Effective mass along ∇x from the ground state's density, in a simple cubic lattice with space group P4₃32

In the infinite continuum, H = −∇² + (∇²√ρ)/√ρ has ground state √ρ, where

ρ = 1 + 0.2 C₁
C₁ = sin 2x sin y + sin 2x cos z + cyclic

For small k along ∇x the lowest band is φ|k|². Bound φ = m/m*, which is also a mean-field condensate's superfluid fraction at this density. “+ cyclic” adds the two images, under x → y → z → x, of all the terms before it in its sum.

Bounds are rounded outwards (lower ones down, upper ones up). Percentages come from the printed numbers.

For periodic u, the state √ρ exp(iκ(x + u)) has energy κ²J, where J = ⟨ρ|∇(x + u)|²⟩ is a mean over the cell. The best u is exact to order κ², so φ = min J. Subdividing the cell proves 0.15 ≤ ρ ≤ 1.85, so φ ≥ 0.15. By Cauchy–Schwarz, any conserved current also gives a lower bound. A uniform one gives φ ≥ 1/⟨1/ρ⟩ ≥ 0.91, and straight streamlines (Leggett) the mean of each line's harmonic mean, φ ≥ 0.95. At fixed x, ρ averages to 1, so no u(x) improves on φ ≤ 1.

Any u has a residual r = ∇·ρ∇(x + u), and correcting it would lower J by exactly ⟨r (−∇·ρ∇)⁻¹ r⟩. Replacing ρ there by its extremes puts the minimum between J − R/0.15 and J − R/1.85, where R = ⟨r (−∇²)⁻¹ r⟩. These 17 waves are needed, with −∇²f = tf:

wave | t | mean square
f₁ = cos 2x sin y + cos 2x cos z | 5 | 1/2
f₂ = sin x sin 2y − cos x sin 2z | 5 | 1/2
f₃ = cos x cos y − sin x sin z | 2 | 1/2
f₄ = cos 2x cos y sin z | 6 | 1/8
f₅ = cos x sin 2y cos z − sin x sin y sin 2z | 6 | 1/4
f₆ = cos 3x cos y + sin 3x sin z | 10 | 1/2
f₇ = cos x cos 3y + sin x sin 3z | 10 | 1/2
f₈ = cos 2x sin 2y sin 2z | 12 | 1/8
f₉ = cos 3x sin 2y cos z + sin 3x sin y sin 2z | 14 | 1/4
f₁₀ = cos 2x cos 3y sin z − cos 2x cos y sin 3z | 14 | 1/4
f₁₁ = sin x sin 3y sin 2z + cos x sin 2y cos 3z | 14 | 1/4
f₁₂ = sin 4x | 16 | 1/2
f₁₃ = sin 4x sin y cos z | 18 | 1/8
f₁₄ = cos 3x cos 3y − sin 3x sin 3z | 18 | 1/2
f₁₅ = sin x cos 4y sin z − cos x cos y cos 4z | 18 | 1/4
f₁₆ = sin 4x cos 2y − sin 4x cos 2z | 20 | 1/2
f₁₇ = sin 2x cos 4y − sin 2x cos 4z | 20 | 1/2

∇x·∇C₁ = 2 f₁ − f₂. So u = 0 has r = 0.4 f₁ − 0.2 f₂ and R = 0.4²×(1/2)/5 + 0.2²×(1/2)/5 ≈ 0.02000, giving 0.866 ≤ φ ≤ 0.990, which gains nothing from below. Next vary u in f₁ and f₂.

−∇·(C₁∇f₁) = (1/4) f₃ + 3 f₄ + (3/2) f₅ + (5/4) f₆ − (5/4) f₇ + 6 f₈ + (7/2) f₉ − (7/2) f₁₀ + 4 f₁₂ + 9 f₁₃ − (9/4) f₁₄ − (5/2) f₁₆
−∇·(C₁∇f₂) = −(1/4) f₃ − (5/4) f₆ − (5/4) f₇ − 6 f₈ − (7/2) f₉ + (7/2) f₁₁ + (9/4) f₁₄ − (9/2) f₁₅ − (5/2) f₁₇

With coefficients c₁ and c₂, J = 1 − 0.4 c₁ + 0.2 c₂ + 2.5 c₁² + 2.5 c₂². Near its minimum, u = 0.08 f₁ − 0.04 f₂ has J ≈ 0.98000 and
r = −0.006 f₃ − 0.048 f₄ − 0.024 f₅ − 0.03 f₆ + 0.01 f₇ − 0.144 f₈ − 0.084 f₉ + 0.056 f₁₀ + 0.028 f₁₁ − 0.064 f₁₂ − 0.144 f₁₃ + 0.054 f₁₄ − 0.036 f₁₅ + 0.04 f₁₆ − 0.02 f₁₇.
Then R ≈ 0.000964 (its largest parts being 22% from f₈, 15% from f₁₃ and 13% from f₁₂), so 0.9735 ≤ φ ≤ 0.9795. The best u has the symmetry of ∇x·∇ρ, and all such waves up to a cutoff give:

symmetrized waves in u | J ≤ | φ ≥ | φ ≤ | width/(1 − φ) | time
6 with t ≤ 5 | 0.9800 | 0.9736 | 0.9795 | 28% | 0.9 ms
14 with t ≤ 9 | 0.9800 | 0.9739 | 0.9795 | 26% | 5 ms
31 with t ≤ 16 | 0.9793 | 0.9768 | 0.9791 | 11% | 1 ms
72 with t ≤ 26 | 0.97891 | 0.97842 | 0.97887 | 2.1% | 2 ms
161 with t ≤ 45 | 0.978812 | 0.978752 | 0.978807 | 0.26% | 7 ms
359 with t ≤ 77 | 0.9787984 | 0.9787926 | 0.9787980 | 0.025% | 19 ms
483 with t ≤ 94 | 0.9787976 | 0.9787951 | 0.9787974 | 0.011% | 24 ms

So 1.0216618 ≤ m*/m ≤ 1.0216643. Second order in ρ − 1 gives 1 − 0.02000, which is provably too high, by about 5.7% of 1 − φ.

Changing the modulation gives:

ρ | second order | certified φ
1 + 0.1 C₁ | 0.9950 | [0.9949, 0.9950]